Which of these steps are valid? Checking proposed lower bounds for the ²S energy of Hf⁶³⁺

In Hf⁶³⁺, N = 9 electrons move around a fixed nucleus of charge Z = 72. In atomic units their nonrelativistic Hamiltonian is H = Σ h_i + Σ 1/r_ij, with h = −½∇² − Z/r and the second sum over the 36 pairs. We bound E, the lowest energy with total spin S = 1/2, orbital angular momentum L = 0 and even parity, in the continuum and not just in a basis set. H conserves those and the z components of S and L, so we fix them all. States and levels of H always mean those of this sector. Working is shown rounded, but the final bounds have been verified in interval arithmetic from the exact integrals. Bounds on E are rounded outwards, and other bounds may be too. Some working uses unrounded values, so its last digits may not match, and a number printed as zero may only be small.

Shells and pairs
The levels of h are −Z²/2n², which is −2592 for the K shell (1s) and −648 for the L shell (2s and 2p). Call everything orthogonal to them external, or X. There h ≥ −Z²/18 = −288. The lowest occupation of the shells is K²L⁷, with a one-electron energy of −(15/8)Z² = −9720. Its only ²S term comes from the configuration 1s² 2s 2p⁶. Call it Φ. Here are the hydrogenic pair states, with the mean number of pairs that Φ has in each.
pair | number | ⟨r₁₂⟩ | ⟨1/r₁₂⟩
1s² ¹S | 1 | 0.03038 | 45.00
1s2s ¹S | 1/2 | 0.08570 | 16.69
1s2s ³S | 3/2 | 0.08697 | 13.53
1s2p ¹P° | 3 | 0.07095 | 18.71
1s2p ³P° | 9 | 0.07474 | 16.25
2s² ¹S | 0 | 0.1176 | 10.83
2s2p ¹P° | 3/2 | 0.09342 | 13.78
2s2p ³P° | 9/2 | 0.1237 | 9.562
2p² ¹S | 1 | 0.09489 | 15.61
2p² ³P | 9 | 0.1003 | 11.81
2p² ¹D | 5 | 0.09811 | 13.33
The pairs 2s² ¹S and 2p² ¹S have the same symmetry. The element between them is 0.02622 for r₁₂.

The upper bound
Summed over the pairs, the repulsion is 45.00 + (1/2)·16.69 + (3/2)·13.53 + 3·18.71 + 9·16.25 + (3/2)·13.78 + (9/2)·9.562 + 15.61 + 9·11.81 + 5·13.33 = 528, so the hydrogenic state has the energy −9192. With Z − q in place of Z in its orbitals, it has −(15/8)(Z² − q²) + 7.338(Z − q). That is least at q = 1.96, and gives E ≤ −9198. Hydrogenic orbitals with the separate charges 71.5 for 1s, 69.8 for 2s and 68.3 for 2p, made orthogonal in order of n, give E ≤ −9202.

A valid lower bound to start from
Bazley's inequality says that 1/r₁₂ ≥ Π(Π r₁₂ Π)⁻¹Π for any projector Π on pair states. For each pair we may choose Π according to where the other electrons are, since that commutes with everything that acts on the pair. Take Π to project on the KK, KL or LL pair states, whichever makes the number of K electrons 2. The resulting Hamiltonian conserves the occupation of the shells. With two K electrons, each pair within the K and L shells keeps a repulsion of 1/⟨r₁₂⟩. The exception is 2s² ¹S with 2p² ¹S, whose 2 × 2 matrix has to be inverted. That gives them 9.064 and 11.23, with −2.504 between them. All other pairs keep nothing.

Φ keeps a repulsion of 32.91 + (1/2)·11.67 + (3/2)·11.50 + 3·14.09 + 9·13.38 + (3/2)·10.70 + (9/2)·8.084 + 11.23 + 9·9.974 + 5·10.19 = 423, which gives an energy of −9297. Each other occupation that occurs in the sector has a floor under its energy.
occupation | one-electron energy ≥ | lowest term | repulsion kept | floor
K²L⁶X | −9360 | 1s² 2s² 2p⁴ ³P | 327 | −9033
K²L⁵X² | −9000 | 1s² 2s² 2p³ ⁴S° | 252 | −8748
Of the remaining occupations that symmetry doesn't rule out, K²L⁴X³ has the lowest floor, −8453.
So −9297 ≤ E ≤ −9202. Here, as exercises, are some proposals for other steps that a proof might take. We set them knowing the answers, and any of them may be wrong on purpose. An operator inequality has to hold in every state, so one test function can refute it, but only an argument can confirm it.

Proposal 1
The same floors, taken over all terms, show that the ground-state energy of Hf⁶⁴⁺ is at least −8745. Sum that over the 9 ways of leaving one electron out, and divide by 8. That gives E ≥ −9839.
Check: The sum has each h eight times, and each pair's repulsion seven times. After dividing, it is H less 1/8 of the repulsion, which is below H. So the step is valid. But the bound would be sharp only if every eight electrons included two K electrons, as if the K shell held 9/4.

Proposal 2
Use Temple's inequality, E ≥ μ − σ²/(β − μ), where μ and σ² are the mean and variance of H in Φ. For the second level β, take μ plus the one-electron energy needed to reach K²L⁶X.
Check: Here μ = −9192 and σ² = 9676. With β = −8832, the formula gives −9219. The inequality needs β to be above μ, and no higher than the true second level. This β assumes that an excited state has as much repulsion as Φ. But the matrix of H on Φ and the hydrogenic 1s² 2s 2p⁵ 3p states of the same term has a second eigenvalue of −8883, and the true second level can only be lower. So the step is false. What we have proved is that H is at least −9033 on the sector's states orthogonal to Φ, so by the min-max principle its second level is at least that. With that β, Temple's inequality gives E ≥ −9253.

Proposal 3
For the pair state ψ = 1s² ¹S, use 1/r₁₂ ≥ w|ψ⟩⟨ψ| with w = (7/10)⟨1/r₁₂⟩.
Check: Here w = (7/10)·45.00 = 31.5. The sharpest test is the function f = r₁₂ψ, for which the left side is ⟨f|1/r₁₂|f⟩ = ⟨r₁₂⟩ = 0.0304 and the right side is w⟨r₁₂⟩² = 0.0291. So the step is valid, and follows from Bazley's inequality, which keeps 1/0.03038 = 32.9.

Proposal 4
Let the pair state ψ = 2p² ¹D keep more, at the price of an attraction in every other pair state: 1/r₁₂ ≥ 11.9|ψ⟩⟨ψ| − κ(1 − |ψ⟩⟨ψ|), with κ = 10.
Check: This gives up 13.33 − 11.9 = 1.43 in ψ. Test it on f = [1 + c(r₁₂ − ⟨r₁₂⟩)]ψ, which keeps the electrons further apart and has ⟨ψ|f⟩ = 1. With u = ⟨r₁₂⟩⟨1/r₁₂⟩ − 1 = 0.308, its repulsion is ⟨1/r₁₂⟩ − 2cu + c²u⟨r₁₂⟩, and its weight outside ψ is c² times the variance of r₁₂, which is 0.00195. At the worst c, 6.20, we find that ψ must give up at least 0.308²/(0.308·0.0981 + 10·0.00195) = 1.91. So the step is false. For a sufficient condition, the Schur complement shows that it is enough to give up 1/(1/Δ + κ/σ²), where Δ = ⟨1/r₁₂⟩ − 1/⟨r₁₂⟩ = 3.14 and σ² = 114 is the variance of 1/r₁₂. That comes to 2.46, so the step becomes valid with 10.8 in place of 11.9.

Proposal 5
Carry our bound over to the same term of Ba⁴⁷⁺ by scaling, which gives −9297·(56/72)² = −5625.
Check: With lengths in units of 1/Z, H/Z² is a fixed one-electron operator plus 1/Z times the repulsion. So E/Z² can only fall as Z rises, and a lower bound on it carries over to smaller charges only. A trial state for Ba⁴⁷⁺, with the charges 55.6 for 1s, 53.8 for 2s and 52.3 for 2p, made orthogonal in order of n, has the energy −5480. So the step is valid, and leaves a window of 144.

Proposal 6
Use the screened 2p orbitals of charge 68.3, with projector p, in place of the hydrogenic ones. For l = 1, bound the one-electron operator by h ≥ −648.0p − 360(1 − p).
Check: In the screened orbital itself ⟨h⟩ = −646.3, so no harm shows there. But h couples it to other orbitals. Its squared overlap with the true 2p is [4·68.3·72/140.3²]⁵ = 0.99653. In the true orbital the left side is −648.0, and the right side is −648.0·0.99653 − 360·0.00347 = −647.0. So the step is false. To find a valid coefficient, note that h + 360 has one negative level with l = 1, and that the next level of h is −288.0. So the mean of its inverse in the screened orbital is at most G = −0.99653/288.0 + 0.00347/72.0 = −0.003412. Since that is negative, h + 360 ≥ p/G. Any coefficient of p up to −360 + 1/G = −653.1 is therefore valid.

Proposal 7
Replace the repulsion by a simpler function, with 1/r₁₂ ≥ 23 − 120r₁₂.
Check: The function 1/r + 120r is least at r = 1/√120 = 0.0913, where it is 21.9. That has to be at least 23, so the step is false. Summed over the pairs of Φ, the right side has the mean 36·23 − 120·3.27 = 435, against the 423 that Bazley's inequality keeps.